Is Seidl's plan optimal for two particles with a Gaussian repulsion?

On a continuous line, the unit cells from x = 0 to 9 have constant densities ρ = A 0.05, B 0.1, C 0.15, D 0.2, E 0.4, F 0.35, G 0.45, H 0.2, J 0.1. Pairs at distance d repel with w = exp(−d²/20.25). V is the least mean repulsion of any plan, a joint distribution of the 2 positions with density ρ.

Bounds on V are rounded outwards (lower ones down, upper ones up), and percentages come from the printed numbers. Numbers after “at least” are rounded down, and those after “within” up, as is the constant κ.

With ∫xρ = 10.25 and ∫x²ρ ≈ 59.97, the mean d² of a pair is at most 2(59.97 − 105.06/2) ≈ 14.9, which would need a fixed centre of mass. As w is falling and convex in d², V ≥ 0.479.

The running totals of ρ are 0.05, 0.15, 0.3, 0.5, 0.9, 1.25, 1.7, 1.9, 2. Seidl's plan puts particles where they reach t and t + 1, for t uniform in (0, 1), moving linearly through
t | positions | repulsion, at the unrounded positions
0 | 0, 5.29 | 0.252
0.05 | 1, 5.43 | 0.380
0.15 | 2, 5.71 | 0.506
0.25 | 2.67, 6 | 0.578
0.3 | 3, 6.11 | 0.620
0.5 | 4, 6.56 | 0.724
0.7 | 4.5, 7 | 0.734
0.9 | 5, 8 | 0.641
1 | 5.29, 9 | 0.506
Integrating over t gives V ≤ 0.6192855. The plan would be optimal if w were convex in d, but w is concave below d ≈ 3.18. The tangent at d = 5.05 stays under w down to 0, and using it on that stretch makes w convex and gives V ≥ 0.5568512. The two differ because neighbours come within 2.50.

A plan on cell centres becomes a continuous one, with the same distances, when all particles slide together across their cells. This one gives V ≤ 0.6072:
probability | cells | d | repulsion, rounded
0.05 | AF | 5 | 0.2910
0.1 | BG | 5 | 0.2910
0.15 | CG | 4 | 0.4538
0.2 | DH | 4 | 0.4538
0.1 | EF | 1 | 0.9518
0.2 | EG | 2 | 0.8208
0.1 | EJ | 4 | 0.4538
0.1 | FF | 0 | 1.0000

For a lower bound, take any plan and round each coordinate up or down at random, independently and without bias, to a mesh of spacing h. That adds a variance of h²/6 on average, so if w″ ≤ κ the repulsion rises by at most κh²/6 for each pair. Here w″ peaks at d² = 30.375, and κ = 0.0441 suffices. Whatever the plan, each cell's weight goes equally to its ends, giving node occupations m. So for any potential u on the nodes, the rounded plan costs at least the mesh bound, Σmu + min(repulsion − Σu), minimized over all their configurations. For h = 1, with an optimal u rounded:
x = 0, 1, 2, 3, 4, 5, 6, 7, 8, 9: m = 0.025, 0.075, 0.125, 0.175, 0.3, 0.375, 0.4, 0.325, 0.15, 0.05; u = 0, 0.1219, 0.2848, 0.4476, 0.635, 0.7828, 0.7346, 0.5718, 0.3844, 0.2216
Rounded down, Σmu is 1.15553 and the minimum is −0.56564, with particles at 2 and 7.

Finer meshes, with upper bounds from sliding plans across cells of side h (the best of which stands for V in gap/V), give
h | nodes | mesh bound | κh²/6, rounded up | V ≥ | V ≤ | gap/V | time
1 | 10 | 0.5898 | 0.0074 | 0.5824 | 0.6072 | 4.2% | 0.01 s
1/2 | 19 | 0.5945 | 0.0019 | 0.5926 | 0.5987 | 1.0% | <0.01 s
1/4 | 37 | 0.59579 | 0.00046 | 0.59533 | 0.59683 | 0.25% | 0.01 s
1/8 | 73 | 0.59607 | 0.00012 | 0.59595 | 0.59634 | 0.065% | 0.03 s
1/16 | 145 | 0.596138 | 0.000029 | 0.596109 | 0.596205 | 0.016% | 0.06 s
1/32 | 289 | 0.5961577 | 0.0000072 | 0.5961505 | 0.5961744 | 0.0040% | 0.2 s

In the finest mesh plan, particles can coincide, and the centre of mass has variance 0.65, against 1.2 in Seidl's. A particle's mean distance to its nearest neighbour, by its cell, is (uncertified)
cell | A | B | C | D | E | F | G | H | J
Seidl's plan | 4.86 | 4.07 | 3.42 | 2.83 | 2.64 | 3.82 | 2.74 | 2.75 | 3.36
mesh plan | 5.51 | 4.81 | 4.12 | 3.59 | 2.50 | 0.88 | 3.80 | 3.59 | 4.14

The best of these bounds are 0.5961505 ≤ V ≤ 0.5961744, so Seidl's plan is too high by at least 3.8%. Changing the range in w = exp(−d²/s), and taking the better of the mesh h = 1/16 and the bounds from Seidl's plan:
s | V ≥ | V ≤ | Seidl's plan | which is
2.25 | 0.02683 | 0.02684 | 0.02684 | optimal, as the tangent at d = 1.69 leaves w unchanged at all its distances
6.25 | 0.236050 | 0.236137 | 0.236137 | within 0.037%, but not proved optimal
49 | 0.7815 | 0.7816 | 0.8163 | too high by at least 4.4%
182.25 | 0.9269 | 0.9270 | 0.9462 | too high by at least 2.0%